Raising a lower bound with T1 and T2 operators, a few at a time: 8 electrons in 6 orbitals of cyclopropanone with its O–C2 bond stretched to 2.10 Å

Cyclopropanone (C₃H₄O, SMILES O=C1CC1, with its heavy atoms numbered from the left), with its O–C2 bond stretched from 1.19 to 2.10 Å. Its heavy atoms lie in the yz plane. We keep 8 electrons in 6 localized RHF/6-31G orbitals, and freeze the other 22. Filled in the mean field: 1 = s(O), 2 = σ(O–C2), 3 = py(O), 4 = px(O). Empty: 5 = px(C2), 6 = σ*(O–C2).

Let a_p and b_p remove an up and a down electron from orbital p, and E_pq = a_p†a_q + b_p†b_q. Then H = Σ h_pq E_pq + ½ Σ (pq|rs) (E_pq E_rs − δ_qr E_ps) is defined by these rounded integrals, with h_pq = h_qp and (pq|rs) = (qp|rs) = (rs|pq). Any others are set to zero. That can drop small repulsion integrals, apart from their mean field, which we add to h. With that and the rounding, this H is only a model of the active space. Energies are in millihartree.
h11 = −5318, h22 = −3192, h33 = −4637, h44 = −4616, h55 = −2295, h66 = −4444, h12 = −149, h16 = −116, h26 = −637, h45 = 239
(11|11) = 796, (11|22) = 348, (11|33) = 759, (11|44) = 753, (11|55) = 244, (11|66) = 716, (22|22) = 608, (22|33) = 342, (22|44) = 343, (22|55) = 524, (22|66) = 415, (33|33) = 782, (33|44) = 699, (33|55) = 242, (33|66) = 668, (44|44) = 771, (44|55) = 247, (44|66) = 664, (55|55) = 606, (55|66) = 307, (66|66) = 715
(12|12) = 17, (13|13) = 154, (14|14) = 153, (15|15) = 2, (16|16) = 137, (23|23) = 6, (24|24) = 7, (25|25) = 77, (26|26) = 93, (34|34) = 38, (36|36) = 35, (45|45) = 10, (46|46) = 35, (56|56) = 12
(11|12) = 3, (11|16) = −11, (11|26) = 144, (11|45) = −59, (22|12) = 11, (22|16) = 56, (22|26) = −93, (22|45) = 16, (33|12) = 9, (33|16) = 9, (33|26) = 129, (33|45) = −53, (44|12) = 9, (44|16) = 9, (44|26) = 127, (44|45) = −60, (55|16) = 38, (55|26) = −110, (55|45) = 29, (66|12) = 12, (66|16) = 23, (66|26) = 112, (66|45) = −43
(12|16) = 46, (12|26) = 6, (13|23) = 6, (13|36) = 8, (14|15) = −18, (14|24) = 6, (14|25) = 9, (14|46) = 8, (14|56) = −2, (15|25) = −5, (15|56) = 2, (16|26) = −7, (16|45) = 5, (23|36) = 13, (24|25) = 11, (24|46) = 13, (24|56) = −5, (25|56) = −29, (26|45) = −24, (34|35) = −4, (46|56) = −4

E₀ is the lowest energy of this finite-basis H for 8 electrons with total spin 0. ⟨H⟩ is linear in the moments γ_pq = ⟨E_pq⟩ and Γ(pq|rs) = ⟨E_pq E_rs⟩ − δ_qr γ_ps, the spin-free one- and two-electron reduced density matrices (RDMs). As H is real, we can take the state to be real, with γ_pq = γ_qp and Γ(pq|rs) = Γ(rs|pq) = Γ(qp|sr). Minimizing ⟨H⟩ over all values of the moments that meet a chosen set of necessary conditions is a semidefinite program, and gives a lower bound (the variational 2-RDM method, or bootstrap).

Our operators are the excitations E_pq, the triplet excitations M_pq = √6 b_p†a_q, the singlet pairs S_pq = b_q a_p + b_p a_q, the triplet pairs T_pq = √6 a_q a_p, the hole pairs S† and T†, and c_p = √2 a_p and c†. The square roots only clear fractions. Averaging a state over all directions of its spin leaves γ and Γ unchanged, so we always do so, for trial states too. Then γ and Γ determine the averages of our operators' products, through ⟨a_p†a_q⟩ = γ_pq/2, ⟨a_p†b_r†b_s a_q⟩ = [2Γ(pq|rs) + Γ(ps|rq)]/6 and ⟨a_p†a_r†a_s a_q⟩ = [Γ(pq|rs) − Γ(ps|rq)]/6, and the same with a and b exchanged.

The N-representability conditions that we impose are:
- Sum rules, two for the number of electrons and one for the total spin: Σ γ_pp = 8, Σ_r Γ(pq|rr) = 7γ_pq and Σ_r Γ(pr|rq) = −2γ_pq.
- The square O†O has ⟨O†O⟩ ≥ 0 for every real combination O of the operators in a chosen basis, so that their moment matrix ⟨A†B⟩ is positive semidefinite. It has a block for each type of operator, and the constant 1 counts as type E. Complete blocks give the P (S, T), Q (S†, T†) and G (E, M) conditions.

For a cubic operator O, the three-body terms cancel in the anticommutator {O†, O} = O†O + OO†, which we take as its square. So ⟨{O†, O}⟩ ≥ 0 is one more condition on the same moments (Erdahl). Cubic operators in the basis get blocks of their own, with entries ⟨{A†, B}⟩. The blocks Ec and Ma hold the products E_pq c_r (spin 1/2) and M_pq a_r (spin 3/2), and if complete they give the T2 condition. Sc and Ta hold S_pq c_r (spin 1/2) and T_pq a_r (spin 3/2), and give T1. Not all are independent, as S_pq c_r + S_qr c_p + S_rp c_q = 0. As in the T2′ condition, block Ec can also take linear operators L′ and L″, through ⟨(O + L′)†(O + L′) + (O + L″)(O + L″)†⟩ ≥ 0. We still write this as ⟨{O†, O}⟩, counting L′ and L″ among O's terms and marking them, as in c1′ and c1″.

This H is small enough to diagonalize, so we do that first. To make a trial state, we take the main kets of the exact lowest state, and optimize and round their amplitudes. This trial state, which we don't normalize, gives an upper bound. In its kets, pq creates the singlet pair a_p†b_q† + a_q†b_p†, and pp creates a_p†b_p†.
ψ = 500|11 22 33 44⟩ + 162|11 22 33 45⟩ + 160|11 26 33 45⟩ + 63|11 25 33 46⟩ − 51|11 33 44 55⟩ + 50|11 26 33 44⟩ − 48|11 22 33 66⟩ − 45|11 33 44 66⟩ − 42|11 22 44 66⟩ − 31|22 33 44 66⟩ − 23|11 33 45 66⟩ − 17|11 22 33 55⟩ + 17|11 33 55 66⟩ − 11|16 22 33 45⟩ − 9|12 33 44 66⟩ − 6|12 33 44 55⟩ − 5|11 26 33 55⟩ − 5|16 22 33 44⟩ + 4|14 22 33 56⟩ − 4|22 33 45 66⟩
Its energy is U ≈ −20401.843, and its correlation energy, counted from its first ket, is 59. The orbitals hold 1.99, 1.76, 1.99, 1.65, 0.35 and 0.25 electrons, each rounded separately. By the gap we mean U minus the lower bound, and by a gain or loss a rise or fall of the lower bound. We also use E₀ to judge our progress and decide when to stop.

We start with every linear and quadratic operator in the basis. The bound is then −20416.30.

At each step we look for single operators or small groups that would rule out the current minimizer, and shortlist them, mainly by cheap estimates that use ψ. We try each candidate by solving again, and keep the one that raises the bound most per operator. Those that we show or work through are picked afterwards: the winner, and a sample that favours large gains and violations. Choices are made before rounding, and ties or very near ties are broken arbitrarily. Gains, losses and computed bounds follow from the rounded gaps, so a very small gain or loss shows as zero. Moments, matrix entries, weights and other diagnostics are each rounded from unrounded values, so they can disagree in the last digits, or show as zero when small. Numbers are computed in floating point unless they are called proved. Proved bounds are rounded outwards, and the windows between them come from the printed numbers, as do percentages. By the minimizer we mean the optimal moments, taken near their analytic centre if they aren't unique.

The dual solution is a certificate: it writes ⟨H⟩ as the bound plus nonnegative terms, such as weighted squares. A term's slack is its value in ψ, so the slacks add up to the gap and show where the bound, or ψ, falls short. In a tight certificate, an operator's square can therefore have a large weight only if the operator nearly annihilates ψ. A certificate's split into squares isn't unique, so squares that we quote in different places can come from different splits. If a square averages to −v at the minimizer, forcing it up to zero should raise the bound by about kv²/2, where k is its stiffness. A new operator often gains more than that, since it allows other squares too. One extra solve gives the stiffness of every square: 1/k = gᵀ(∇²Φ)⁻¹g, where g is the gradient of that average with respect to the independent moments, and Φ = −μ Σ log det is the interior-point solver's barrier, summed over the blocks and scalar inequalities, at the central path's point with μ = gap/200.

Step 1. The gap is 14.46. We try 13 candidates, and show 7.
Slack in each block or other part of the certificate, leaving out any that rounds to zero: E 8.5, M 1.7, S 1.4, S† 1.8, T† 1.1.
Terms with most slack, taking at most one from each block: the square of E22 + E55 − 0.77 E26 − 1.44 + … with weight 205 has 5.0; the square of M42 + 0.97 M24 − 0.86 M56 + 0.82 M14 + … with weight 2.1 has 1.2; the square of S22† + 0.69 S11† + 0.6 S16† + 0.41 S33† + … with weight 23 has 1.1.
(a) The minimizer has Γ(22|55) = 0.41 (0.47 in ψ) and Γ(56|65) = −0.04 (0.05 in ψ; coefficient 12 in ⟨H⟩). For A = S25c6 and B = S56c2,
⟨{A†, A}⟩ = 4 − 2γ22 − 2γ55 − 2γ66 + 2Γ(22|55) + Γ(22|66) + 2Γ(25|52) + Γ(55|66) = −0.03
⟨{A†, B}⟩ = −2 + γ22 + γ55 + γ66 − Γ(22|55) − Γ(25|52) + Γ(26|62) − Γ(55|66) − Γ(56|65) = 0.16, ⟨{B†, B}⟩ = 4 − 2γ22 − 2γ55 − 2γ66 + Γ(22|55) + Γ(22|66) + 2Γ(55|66) + 2Γ(56|65) = 0.39
So O = A − 0.3B has ⟨{O†, O}⟩ = −0.091, against 0.021 in ψ.
Adding S25c6 and S56c2 would give the enlarged matrix the lowest eigenvalue −0.080, whose eigenvector's square has stiffness 600, which suggests a gain of 1.9. They gain 2.21, and separately they gain 0.39 and 0.00.
(b) The minimizer has Γ(22|55) = 0.41 (0.47 in ψ) and Γ(56|56) = 0.039 (0.016 in ψ; coefficient 12 in ⟨H⟩). For A = S55c2, B = S66c2 and C = S55c6,
⟨{A†, A}⟩ = 8 − 4γ22 − 8γ55 + 4Γ(22|55) + 4Γ(55|55) = −0.02
⟨{A†, B}⟩ = 4Γ(56|56) = 0.16, ⟨{B†, B}⟩ = 8 − 4γ22 − 8γ66 + 4Γ(22|66) + 4Γ(66|66) = 0.03
⟨{A†, C}⟩ = −4γ26 + 4Γ(26|55) = −0.53, ⟨{B†, C}⟩ = −4Γ(25|65) = 0.10, ⟨{C†, C}⟩ = 8 − 8γ55 − 4γ66 + 4Γ(55|55) + 4Γ(55|66) = 5.40
So O = A − 0.7B + 0.1C has ⟨{O†, O}⟩ = −0.30, against 0.037 in ψ.
Adding S55c2, S55c6 and S66c2 would give eigenvalue −0.19 and stiffness 92, so we expect 1.7. They gain 1.81, and separately they gain 0.03, 0.00 and 0.00.
Gains from other candidates: E46c2 → 0.01; M22a6 and M42a5 → 1.77; M22a6, M42a5 and M55a6 → 2.44; S25c6 → 0.39; S55c2 and S66c2 → 1.35.
We keep S25c6 and S56c2. To see why S25c6 and S56c2 go together, note that (S25c6)†|11 26 33 45⟩ = (S56c2)†|11 26 33 45⟩ and (S25c6)†|11 25 33 46⟩ = −2 (S56c2)†|11 26 33 45⟩. In ψ, |11 26 33 45⟩ and |11 25 33 46⟩ have amplitudes 160 and 63, so they cancel in the adjoint of S25c6 − 0.21 S56c2. Its square averages to 0.013 in ψ, against 0.026 for S25c6 alone. The new certificate has S56c2 in the square of S25c6 − 0.23 S56c2, with weight 41, and its cross terms with S56c2 supply 19 of the coefficient 77 of Γ(25|52) in ⟨H⟩.

Step 2. The gap is 12.25. We try 31 candidates, and show 5.
Gains from some candidates: M54a6 and M64a5 → 0.92; S55c2, S55c6 and S66c2 → 1.02; S55c2 and S66c2 → 0.73; S55c4 → 0.56; S66c4 → 0.33.
A larger group can help where its members can't. So when progress is slow, we may also add many of a block's operators at once, and repeatedly drop those that the certificate needs least. Of the groups along the way that are small enough for one step (never over 14) and keep over 15% of the gain that the pruning starts with, we take the one that gains most per operator. Blocks that are hardly violated or lack fewer than four operators are left out. A dash means that the operators added gain too little to be worth pruning, or that pruning left no such group. In blocks Ec, Ma and Sc the pruning starts from only 64 of the missing operators.
block | lowest eigenvalue if complete | missing operators | gain from all | group left by pruning | its gain | per operator
Ec | −0.19 | 228 | 10.50 | E22c2, E22c6, E25c4, E25c5, E26c2, E33c2, E42c5, E44c2, E45c2, E55c2, E55c6, E56c4, E66c2, c2′ | 3.34 | 0.24
Ma | −0.19 | 90 | 6.18 | M22a4, M33a5, M42a5, M42a6, M44a6, M45a6, M52a4, M52a6, M62a4, M62a5, M65a6 | 4.15 | 0.38
Sc | −0.26 | 88 | 6.32 | S22c4, S22c5, S26c4, S33c2, S44c5, S55c2, S55c4, S66c2, S66c4 | 3.92 | 0.44
We keep S55c4, which takes three electrons from px(O) and px(C2).

Step 3. The gap is 11.69. We try 31 candidates, and show 7.
The minimizer has γ66 = 0.287 (0.254 in ψ) and Γ(22|66) = 0.243 (0.264 in ψ). For A = S66c2, B = S55c2 and C = S33c2,
⟨{A†, A}⟩ = 8 − 4γ22 − 8γ66 + 4Γ(22|66) + 4Γ(66|66) = 0.01
⟨{A†, B}⟩ = 4Γ(56|56) = 0.12, ⟨{B†, B}⟩ = 8 − 4γ22 − 8γ55 + 4Γ(22|55) + 4Γ(55|55) = 0.08
⟨{A†, C}⟩ = 4Γ(36|36) = −0.66, ⟨{B†, C}⟩ = 4Γ(35|35) = 0.04, ⟨{C†, C}⟩ = 8 − 4γ22 − 8γ33 + 4Γ(22|33) + 4Γ(33|33) = 6.95
So O = A − 0.6B + 0.1C has ⟨{O†, O}⟩ = −0.17, against 0.10 in ψ.
Adding S33c2, S55c2 and S66c2 would give eigenvalue −0.13 and stiffness 99, so we expect 0.84. They gain 0.93, though none of them helps alone.
Other candidates:
add | lowest eigenvector of the enlarged matrix | eigenvalue −v | eigenvector's square in ψ | k | kv²/2 | gain
M24a6, M25a6, M42a6 | 0.9 M42a6 + 0.4 M24a6 + 0.1 M25a6 | −0.066 | 0.020 | 380 | 0.83 | 0.93
S22c5 | 0.8 S55c4 + 0.4 S22c5 − 0.3 S25c6 + 0.2 S56c2 | −0.0088 | 0.061 | 110 | <0.01 | 0.02
S26c4 | 0.9 S25c6 − 0.5 S55c4 − 0.1 S26c4 − 0.08 S56c2 | −0.0085 | 0.013 | 1800 | 0.07 | 0.18
S46c2 | 0.8 S25c6 − 0.5 S55c4 + 0.2 S46c2 − 0.06 S56c2 | −0.0027 | 0.016 | 1300 | <0.01 | 0.03
S55c2, S66c2 | 0.8 S66c2 − 0.6 S55c2 | −0.085 | 0.073 | 99 | 0.36 | 0.42
S66c4 | 0.9 S25c6 − 0.5 S55c4 + 0.2 S66c4 − 0.1 S56c2 | −0.026 | 0.019 | 1100 | 0.37 | 0.67
We keep S66c4, which takes three electrons from px(O) and σ*(O–C2).

Step 4. The gap is 11.02. We try 48 candidates, and show 6.
Gains from some candidates: M54a6 and M64a5 → 0.28; M62a4, M62a5 and M64a6 → 0.82; M64a5 → 0.02; S22c4, S22c5 and S44c5 → 0.96; S33c2, S55c2 and S66c2 → 0.61; S33c4 and S66c5 → 0.34.
We again add many operators at once and prune them. In blocks Ec, Ma and Sc the pruning starts from only 64 of the missing operators.
block | lowest eigenvalue if complete | missing operators | gain from all | group left by pruning | its gain | per operator
Ec | −0.13 | 228 | 9.27 | E22c6, E25c5, E33c2, E33c6, E42c5, E44c2, E44c6, E46c5, E54c6, E55c6, E56c5, E66c6, c2′ | 3.49 | 0.27
Ma | −0.15 | 90 | 5.13 | M22a5, M42a5, M42a6, M44a6, M45a6, M52a4, M52a6, M62a4, M62a5 | 2.31 | 0.26
Sc | −0.21 | 86 | 5.09 | S22c4, S22c5, S33c2, S44c2, S44c5, S45c2, S55c2, S66c2 | 2.31 | 0.29
We keep S22c4, S22c5 and S44c5.

Step 5. The gap is 10.06. We try 29 candidates, and show 8.
Terms with most slack: the square of E55 + 0.92 E22 − 0.83 E26 − 1.34 + … with weight 187 has 3.9; the square of M65 − 0.79 M24 + 0.63 M56 − 0.54 M42 + … with weight 4.2 has 1.4.
The minimizer has γ66 = 0.29 (0.25 in ψ). For A = S66c2, B = S55c2 and C = S33c2,
⟨{A†, A}⟩ = 8 − 4γ22 − 8γ66 + 4Γ(22|66) + 4Γ(66|66) = 0.01
⟨{A†, B}⟩ = 4Γ(56|56) = 0.10, ⟨{B†, B}⟩ = 8 − 4γ22 − 8γ55 + 4Γ(22|55) + 4Γ(55|55) = 0.07
⟨{A†, C}⟩ = 4Γ(36|36) = −0.70, ⟨{B†, C}⟩ = 4Γ(35|35) = 0.03, ⟨{C†, C}⟩ = 8 − 4γ22 − 8γ33 + 4Γ(22|33) + 4Γ(33|33) = 6.86
So O = A − 0.6B + 0.1C has ⟨{O†, O}⟩ = −0.16, against 0.10 in ψ.
Adding S33c2, S55c2 and S66c2 would give eigenvalue −0.12 and stiffness 91, so we expect 0.66. They gain 0.70, though none of them helps alone.
Other candidates:
add | eigenvector | −v | in ψ | k | kv²/2 | gain
M22a4, M62a4, M62a5 | 0.7 M62a5 − 0.6 M22a4 − 0.3 M62a4 | −0.051 | 0.013 | 470 | 0.61 | 0.72
M33a5 | M33a5 | −0.0045 | 0 | 93 | <0.01 | 0.00
M42a6 | M42a6 | −0.022 | 0.078 | 220 | 0.05 | 0.05
S15c6 | 0.9 S25c6 − 0.3 S56c2 − 0.2 S55c4 − 0.1 S15c6 + … | −0.0046 | 0.0072 | 9000 | 0.10 | 0.15
S24c6 | 0.7 S22c5 − 0.5 S55c4 − 0.4 S24c6 − 0.2 S22c4 + … | −0.042 | 0.025 | 380 | 0.34 | 0.56
S26c4 | 0.7 S22c5 + 0.5 S26c4 − 0.4 S55c4 − 0.3 S22c4 + … | −0.053 | 0.030 | 300 | 0.42 | 0.71
S56c1 | 0.9 S25c6 − 0.3 S56c2 − 0.3 S22c5 + 0.09 S56c1 + … | −0.0043 | 0.0075 | 11000 | 0.10 | 0.16
We keep S26c4, which takes three electrons from σ(O–C2), px(O) and σ*(O–C2). The new certificate has S26c4 in the square of S22c5 + 0.49 S26c4 + 0.42 S25c6 − 0.39 S55c4 + …, with weight 14, and its cross terms with S26c4 supply −21 of the coefficient −58 of Γ(25|65) in ⟨H⟩.

Step 6. The gap is 9.35. We try 28 candidates, and show 12.
Slack by part: E 4.3, M 0.7, S 0.7, S† 1.5, T† 0.7, Sc 1.5.
(a) The minimizer has γ66 = 0.287 (0.254 in ψ), γ55 = 0.363 (0.349 in ψ), γ22 = 1.745, Γ(22|55) = 0.460, Γ(22|66) = 0.250, Γ(55|55) = 0.019, Γ(56|56) = 0.027 and Γ(66|66) = 0.069. For O = S66c2 − 0.9 S55c2,
⟨{O†, O}⟩ = [8 − 4γ22 − 8γ66 + 4Γ(22|66) + 4Γ(66|66)] + 0.81[8 − 4γ22 − 8γ55 + 4Γ(22|55) + 4Γ(55|55)] − 7.2Γ(56|56) = 0.000 + 0.026 − 0.194 = −0.168, against 0.12 in ψ.
Adding S55c2 and S66c2 would give eigenvalue −0.093 and stiffness 120, so we expect 0.52. They gain 0.47, though neither helps alone.
(b) The minimizer has Γ(44|66) = 0.35 (0.28 in ψ). For A = M42a6 and B = M22a5,
⟨{A†, A}⟩ = 3γ44 − 2Γ(22|44) + Γ(22|66) − Γ(24|42) − Γ(26|62) − 2Γ(44|66) − Γ(46|64) = −0.030
⟨{A†, B}⟩ = −2Γ(24|65) − Γ(25|64) = −0.15, ⟨{B†, B}⟩ = 3γ22 − 3Γ(22|22) − Γ(22|55) − 2Γ(25|52) = 0.77
So O = A + 0.2B has ⟨{O†, O}⟩ = −0.059, against 0.015 in ψ.
Adding M22a5 and M42a6 would give eigenvalue −0.055 and stiffness 240, so we expect 0.36. They gain 0.40, and separately they gain 0.00 and 0.09.
(c) The minimizer has γ66 = 0.287 (0.254 in ψ). For A = S66c2, B = S55c2 and C = S33c2,
⟨{A†, A}⟩ = 8 − 4γ22 − 8γ66 + 4Γ(22|66) + 4Γ(66|66) = 0.00
⟨{A†, B}⟩ = 4Γ(56|56) = 0.11, ⟨{B†, B}⟩ = 8 − 4γ22 − 8γ55 + 4Γ(22|55) + 4Γ(55|55) = 0.03
⟨{A†, C}⟩ = 4Γ(36|36) = −0.76, ⟨{B†, C}⟩ = 4Γ(35|35) = 0.02, ⟨{C†, C}⟩ = 8 − 4γ22 − 8γ33 + 4Γ(22|33) + 4Γ(33|33) = 6.90
So O = A − 0.6B + 0.1C has ⟨{O†, O}⟩ = −0.21, against 0.10 in ψ.
Adding S33c2, S55c2 and S66c2 would give eigenvalue −0.15 and stiffness 110, so we expect 1.2. They gain 1.02, though none of them helps alone.
Gains from other candidates: M42a6 → 0.09; S15c2 → 0.17; S15c6 → 0.16; S24c1 → 0.13; S24c6 → 0.05; S25c1 → 0.15; S33c4 → 0.16; S46c2 → 0.05; S56c1 → 0.17.
We keep S33c2, S55c2 and S66c2. The new certificate has S33c2 in the square of S66c2 − 0.85 S55c2 + 0.1 S33c2, with weight 7.1, and its cross terms with S33c2 supply 5.6 of the coefficient 35 of Γ(36|36) in ⟨H⟩.

Step 7. The gap is 8.33. We try 31 candidates, and show 7.
(a) The minimizer has Γ(44|66) = 0.34 (0.28 in ψ). For A = M42a6 and B = M65a6,
⟨{A†, A}⟩ = 3γ44 − 2Γ(22|44) + Γ(22|66) − Γ(24|42) − Γ(26|62) − 2Γ(44|66) − Γ(46|64) = 0.021
⟨{A†, B}⟩ = −Γ(24|65) − 2Γ(25|64) = −0.118, ⟨{B†, B}⟩ = 3γ66 − Γ(55|66) − 2Γ(56|65) − 3Γ(66|66) = 0.33
So O = A + 0.3B has ⟨{O†, O}⟩ = −0.020, against 0.020 in ψ.
Adding M42a6 and M65a6 would give eigenvalue −0.019 and stiffness 270, so we expect 0.05. They gain 0.07, though neither helps alone.
(b) The minimizer has γ66 = 0.29 (0.25 in ψ) and γ55 = 0.358 (0.349 in ψ). For A = S55c2, B = S66c2, C = S33c2 and D = S55c6,
⟨{A†, A}⟩ = 8 − 4γ22 − 8γ55 + 4Γ(22|55) + 4Γ(55|55) = 0.085
⟨{A†, B}⟩ = 4Γ(56|56) = 0.074, ⟨{B†, B}⟩ = 8 − 4γ22 − 8γ66 + 4Γ(22|66) + 4Γ(66|66) = 0.132
⟨{A†, C}⟩ = 4Γ(35|35) = −0.02, ⟨{B†, C}⟩ = 4Γ(36|36) = −0.70, ⟨{C†, C}⟩ = 8 − 4γ22 − 8γ33 + 4Γ(22|33) + 4Γ(33|33) = 6.88
⟨{A†, D}⟩ = −4γ26 + 4Γ(26|55) = −0.48, ⟨{B†, D}⟩ = −4Γ(25|65) = 0.08, ⟨{C†, D}⟩ = 0, ⟨{D†, D}⟩ = 8 − 8γ55 − 4γ66 + 4Γ(55|55) + 4Γ(55|66) = 5.07
So O = A − 0.9B − 0.1C + 0.1D has ⟨{O†, O}⟩ = −0.054, against 0.053 in ψ.
Adding S55c6 would give eigenvalue −0.030 and stiffness 1100, so we expect 0.50. It gains 0.41.
Gains from other candidates: S11c2 → 0.11; S15c2 → 0.14; S24c5 → 0.13; S44c2, S45c6 and S55c6 → 1.11; S44c2, S55c6 and S56c4 → 1.21.
We keep S55c6, which takes three electrons from px(C2) and σ*(O–C2). Note that (S55c2)†|11 26 33 44⟩ = −(S55c6)†|11 22 33 44⟩. These kets have amplitudes 50 and 500 in ψ, so they cancel in the adjoint of S55c2 + 0.1 S55c6. Its square averages to 0.059 in ψ, against 0.10 for S55c2 alone. The new certificate has S55c6 in the square of S55c2 − 0.94 S66c2 + 0.1 S55c6 − 0.09 S33c2, with weight 9.0.

Step 8. The gap is 7.92. We try 31 candidates, and show 12.
(a) The minimizer has γ66 = 0.29 (0.25 in ψ) and γ55 = 0.359 (0.349 in ψ). For A = S25c6, B = S55c4 and C = S66c5,
⟨{A†, A}⟩ = 4 − 2γ22 − 2γ55 − 2γ66 + 2Γ(22|55) + Γ(22|66) + 2Γ(25|52) + Γ(55|66) = 0.0308
⟨{A†, B}⟩ = 2Γ(25|64) = 0.0350, ⟨{B†, B}⟩ = 8 − 4γ44 − 8γ55 + 4Γ(44|55) + 4Γ(55|55) = 0.066
⟨{A†, C}⟩ = 2γ26 − 2Γ(25|56) − 2Γ(26|55) − 2Γ(26|66) = 0.344, ⟨{B†, C}⟩ = −4Γ(46|56) = 0.06, ⟨{C†, C}⟩ = 8 − 4γ55 − 8γ66 + 4Γ(55|66) + 4Γ(66|66) = 5.58
So O = A − 0.4B − 0.06C has ⟨{O†, O}⟩ = −0.0050, against 0.0057 in ψ.
Adding S66c5 would give eigenvalue −0.041 and stiffness 96, so we expect 0.08. It gains 0.20.
(b) The minimizer has Γ(24|56) = 0.07 (0.03 in ψ; coefficient −10 in ⟨H⟩) and γ55 = 0.359 (0.349 in ψ). For A = S55c2, B = S56c4, C = S55c6 and D = S44c2,
⟨{A†, A}⟩ = 8 − 4γ22 − 8γ55 + 4Γ(22|55) + 4Γ(55|55) = 0.099
⟨{A†, B}⟩ = 2Γ(24|56) = 0.142, ⟨{B†, B}⟩ = 4 − 2γ44 − 2γ55 − 2γ66 + Γ(44|55) + Γ(44|66) + 2Γ(55|66) + 2Γ(56|65) = 0.64
⟨{A†, C}⟩ = −4γ26 + 4Γ(26|55) = −0.45, ⟨{B†, C}⟩ = 2γ45 − 2Γ(45|55) + 2Γ(46|65) = 0.89, ⟨{C†, C}⟩ = 8 − 8γ55 − 4γ66 + 4Γ(55|55) + 4Γ(55|66) = 5.04
⟨{A†, D}⟩ = 4Γ(45|45) = −0.04, ⟨{B†, D}⟩ = −2Γ(25|46) − 2Γ(26|45) = −1.18, ⟨{C†, D}⟩ = 0, ⟨{D†, D}⟩ = 8 − 4γ22 − 8γ44 + 4Γ(22|44) + 4Γ(44|44) = 5.13
So O = A − 0.7B + 0.2C − 0.1D has ⟨{O†, O}⟩ = −0.12, against 0.019 in ψ.
Adding S44c2 and S56c4 would give eigenvalue −0.089 and stiffness 170, so we expect 0.67. They gain 0.80, and separately they gain 0.17 and 0.17.
Gains from other candidates: M22a5 and M42a6 → 0.05; S12c5 → 0.04; S15c2 → 0.11; S16c5 → 0.04; S33c5 → 0.09; S44c2 → 0.17; S44c2 and S45c6 → 0.70; S44c2, S45c6 and S56c4 → 0.84; S45c6 → 0.15; S56c4 → 0.17.
We keep S44c2 and S56c4. Note that S56c4|11 26 33 45⟩ = −0.5 S44c2|11 22 33 44⟩ and S56c4|11 25 33 46⟩ = −0.5 S44c2|11 22 33 44⟩. In ψ, |11 26 33 45⟩, |11 25 33 46⟩ and |11 22 33 44⟩ have amplitudes 160, 63 and 500, so they cancel in S56c4 + 0.22 S44c2. Its square averages to 0.39 in ψ, against 0.64 for S56c4 alone. The new certificate has S44c2 in the square of S55c2 − 0.46 S66c2 − 0.45 S56c4 − 0.1 S44c2 + …, with weight 14.

Step 9. The gap is 7.12. We try 40 candidates, and show 11.
Terms with most slack: the square of E55 + 0.92 E22 − 0.91 E26 − 1.11 + … with weight 153 has 3.3.
(a) The minimizer has Γ(44|66) = 0.35 (0.28 in ψ) and Γ(46|56) = −0.018 (−0.045 in ψ; coefficient −8 in ⟨H⟩). For A = M42a6, B = M65a6 and C = M62a5,
⟨{A†, A}⟩ = 3γ44 − 2Γ(22|44) + Γ(22|66) − Γ(24|42) − Γ(26|62) − 2Γ(44|66) − Γ(46|64) = 0.027
⟨{A†, B}⟩ = −Γ(24|65) − 2Γ(25|64) = −0.131, ⟨{B†, B}⟩ = 3γ66 − Γ(55|66) − 2Γ(56|65) − 3Γ(66|66) = 0.38
⟨{A†, C}⟩ = −3Γ(46|56) = 0.05, ⟨{B†, C}⟩ = Γ(25|56) − Γ(26|55) + 3Γ(26|66) = −0.39, ⟨{C†, C}⟩ = 3γ66 + Γ(22|55) − 2Γ(22|66) − Γ(25|52) − Γ(26|62) − 2Γ(55|66) − Γ(56|65) = 0.48
So O = A + 0.7B + 0.4C has ⟨{O†, O}⟩ = −0.072, against 0.041 in ψ.
Adding M42a6, M62a5 and M65a6 would give eigenvalue −0.041 and stiffness 150, so we expect 0.13. They gain 0.23, though none of them helps alone.
(b) The minimizer has γ66 = 0.287 (0.254 in ψ) and Γ(22|45) = 0.815 (0.847 in ψ; coefficient 32 in ⟨H⟩). For A = S25c6, B = S24c6, C = S26c4 and D = S56c2,
⟨{A†, A}⟩ = 4 − 2γ22 − 2γ55 − 2γ66 + 2Γ(22|55) + Γ(22|66) + 2Γ(25|52) + Γ(55|66) = 0.036
⟨{A†, B}⟩ = −2γ45 + 2Γ(22|45) + 2Γ(24|52) + Γ(45|66) = −0.067, ⟨{B†, B}⟩ = 4 − 2γ22 − 2γ44 − 2γ66 + 2Γ(22|44) + Γ(22|66) + 2Γ(24|42) + Γ(44|66) = 0.562
⟨{A†, C}⟩ = γ45 − Γ(22|45) − Γ(24|52) + Γ(46|65) = 0.048, ⟨{B†, C}⟩ = −2 + γ22 + γ44 + γ66 − Γ(22|44) − Γ(22|66) − Γ(24|42) − Γ(26|62) + Γ(46|64) = −0.656, ⟨{C†, C}⟩ = 4 − 2γ22 − 2γ44 − 2γ66 + Γ(22|44) + 2Γ(22|66) + 2Γ(26|62) + Γ(44|66) = 0.81
⟨{A†, D}⟩ = −2 + γ22 + γ55 + γ66 − Γ(22|55) − Γ(25|52) + Γ(26|62) − Γ(55|66) − Γ(56|65) = 0.122, ⟨{B†, D}⟩ = γ45 − Γ(22|45) − Γ(24|52) − Γ(45|66) − Γ(46|65) = 0.018, ⟨{C†, D}⟩ = γ45 + Γ(24|52) − Γ(45|66) − Γ(46|65) = −0.035, ⟨{D†, D}⟩ = 4 − 2γ22 − 2γ55 − 2γ66 + Γ(22|55) + Γ(22|66) + 2Γ(55|66) + 2Γ(56|65) = 0.50
So O = A + 0.5B + 0.3C − 0.2D has ⟨{O†, O}⟩ = −0.014, against 0.017 in ψ.
Adding S24c6 would give eigenvalue −0.017 and stiffness 560, so we expect 0.08. It gains 0.20.
Gains from other candidates: S11c2 → 0.16; S11c2, S22c6 and S25c4 → 0.33; S11c2, S25c4 and S45c6 → 0.32; S12c4 → 0.03; S15c2 → 0.08; S24c5 → 0.10; S45c6 → 0.04; S46c2 → 0.20; S66c5 → 0.11.
We keep S24c6, which takes three electrons from σ(O–C2), px(O) and σ*(O–C2). The new certificate has S24c6 in the square of S25c6 + 0.29 S26c4 − 0.26 S56c2 + 0.24 S24c6 + …, with weight 24, and its cross terms with S24c6 supply 26 of the coefficient 32 of Γ(22|45) in ⟨H⟩.

Step 10. The gap is 6.92. We try 42 candidates, and show 9.
add | eigenvector | −v | in ψ | k | kv²/2 | gain
M22a4, M33a4, M54a5 | 0.8 M33a4 − 0.6 M54a5 − 0.3 M22a4 | −0.014 | 0.0051 | 100 | 0.01 | 0.02
M22a4, M33a4, M64a6 | 0.7 M22a4 − 0.5 M64a6 − 0.5 M33a4 | −0.012 | 0.0062 | 67 | <0.01 | 0.01
M42a6, M62a5, M65a6 | 0.8 M42a6 + 0.5 M65a6 + 0.3 M62a5 | −0.031 | 0.023 | 170 | 0.08 | 0.16
M42a6, M65a6 | 0.9 M42a6 + 0.3 M65a6 | −0.014 | 0.014 | 310 | 0.03 | 0.06
S11c2 | 0.9 S66c2 − 0.3 S56c4 − 0.1 S55c2 + 0.05 S11c2 + … | −0.017 | 0.028 | 670 | 0.10 | 0.18
S14c6 | 0.7 S22c5 + 0.5 S25c6 + 0.3 S26c4 − 0.06 S14c6 + … | −0.0010 | 0.015 | 3300 | <0.01 | 0.02
S22c6 | 0.7 S55c2 − 0.6 S56c4 + 0.3 S66c2 − 0.2 S22c6 + … | −0.0021 | 0.011 | 830 | <0.01 | 0.01
S25c4 | 0.7 S66c2 + 0.6 S25c4 − 0.3 S56c4 − 0.2 S55c2 + … | −0.015 | 0.026 | 170 | 0.02 | 0.05
S45c6 | 0.6 S55c2 + 0.6 S66c2 + 0.4 S45c6 + 0.2 S55c6 + … | −0.0067 | 0.027 | 220 | <0.01 | 0.02
We keep S11c2, which takes three electrons from s(O) and σ(O–C2).

Step 11. The gap is 6.74. We try 39 candidates, and show 5.
Gains from some candidates: M42a6, M62a5 and M65a6 → 0.08; S16c4 → 0.03; S24c5 → 0.02; S56c1 → 0.11; S66c5 → 0.07.
We again add many operators at once and prune them. In blocks Ec, Ma and Sc the pruning starts from only 64 of the missing operators.
block | lowest eigenvalue if complete | missing operators | gain from all | group left by pruning | its gain | per operator
Ec | −0.045 | 228 | 4.99 | E22c6, E24c5, E26c6, E33c2, E42c5, E44c2, E46c5, E52c5, E55c2, E55c6, E64c5, E66c2, E66c6, c2′ | 0.91 | 0.065
Ma | −0.060 | 90 | 1.22 | M11a2, M12a6, M14a5, M22a6, M24a5, M41a5, M44a6, M45a6, M52a5, M61a2, M64a5 | 0.32 | 0.029
Sc | −0.043 | 74 | 0.81 | S33c5, S56c1, S66c5 | 0.30 | 0.10
We keep S56c1, which takes three electrons from s(O), px(C2) and σ*(O–C2).

At step 9 we also tried adding many operators at once and pruning them, but got no better small group. With 17 operators added, the bound is −20408.47 and the gap is 6.63. We stop here, after trying two more steps and undoing them, because they gain little per operator. The first one's best candidate, S33c5 and S66c5, found by adding many operators at once and pruning them, would gain 0.19, which is only 0.10 per operator.

To judge what completing one block would gain, we can add up kv²/2 over the negative eigenvectors that it would have at the last minimizer:
block | lowest eigenvalue | Σ kv²/2 | gain
Ec | −0.045 | 2.8 | 4.88
Ma | −0.061 | 0.42 | 1.22
Sc | −0.048 | 0.29 | 0.70
Ta | 0.0005 | 0 | 0.00
Completing every cubic block would leave a gap of 1.737.

A cheaper search takes the candidate with the highest score per operator at each step, without trying the others. Let −v be the lowest eigenvalue that the candidate's block would have at the minimizer, and s the average in ψ of that eigenvector's square. To offset the factors √6, we divide the violations in blocks Ma and Ta by 1.5 before comparing them. From the same start, each score picks up to 14 operators, and stops sooner if it finds no candidate that fits. These are its picks, and the gap after each:
By the violation v: S55c2 and S66c2 → 13.11; S33c2 → 12.34; S46c5 and S56c4 → 11.19; S44c2 and S45c2 → 10.35; S25c4 → 9.59; S44c6 → 9.29; S55c6 → 8.78; M33a5 → 8.51; S22c4, S22c5 and S26c4 → 7.94.
By the relative violation v/(v + s): M33a5 → 14.30; M33a4 → 14.29; M25a6 → 14.29; M24a6 → 14.28; M42a6 → 12.91; M65a6 → 12.84; M44a5 → 11.39; M22a4 → 11.15; M54a5 → 10.63; M62a4 → 10.49; M62a5 → 9.26; S25c6 → 9.12; S66c5 → 8.70; S26c5 → 8.39.
By their product v²/(v + s): S55c2, S55c6 and S66c2 → 12.65; S56c4 → 11.51; S22c4, S22c5, S25c6 and S26c4 → 9.71; S44c5 → 9.48; S44c2 → 8.59; S33c2 → 7.84; S25c4 → 7.48; S55c4 → 7.28; S56c2 → 7.10.
By the estimate kv²/2, capped at gap × v/(v + s): S25c6 and S56c2 → 12.25; S44c2, S45c2, S55c2 and S66c2 → 10.91; S33c2 → 10.28; S66c5 → 9.99; M62a4, M62a5 and M64a6 → 8.70; S46c5 and S56c4 → 7.60; S55c6 → 7.41.
The search above left 7.12 after 14 operators.

The sum-of-squares certificate for the conditions that we chose, rounded to rational numbers and verified in exact arithmetic, proves E₀ ≥ −20408.48. These are some of its main squares:
weight | operator | slack
240 | S11† + 0.23 S16† + 0.16 S33† + 0.16 S44† + … | 0.1
149 | E55 − 0.93 E26 + 0.91 E22 − 1.06 + … | 3.3
30 | S25c6 + 0.31 S26c4 + 0.2 S24c6 + 0.19 S22c5 + … | 0.2
15 | S22c5 + 0.38 S56c2 − 0.36 S44c5 − 0.3 S22c4 + … | 0.4
15 | S55c2 − 0.47 S66c2 − 0.44 S56c4 + 0.17 S55c6 + … | 0.2
7.8 | S66c2 − 0.43 S56c4 + 0.1 S33c2 + 0.07 S55c6 + … | 0.2
Note that S22c5|11 22 33 45⟩ = S22c4|11 22 33 44⟩. These kets have amplitudes 162 and 500 in ψ, so they cancel in S22c5 − 0.32 S22c4. Its square averages to 0.17 in ψ, against 0.59 for S22c5 alone.

With the trial state, we have proved −20408.48 ≤ E₀ ≤ −20401.84, a window of 6.64, or 11% of ψ's correlation energy. Our earlier diagonalization gave E₀ ≈ −20402.11, so the lower bound is off by 6.37 and the upper by 0.27.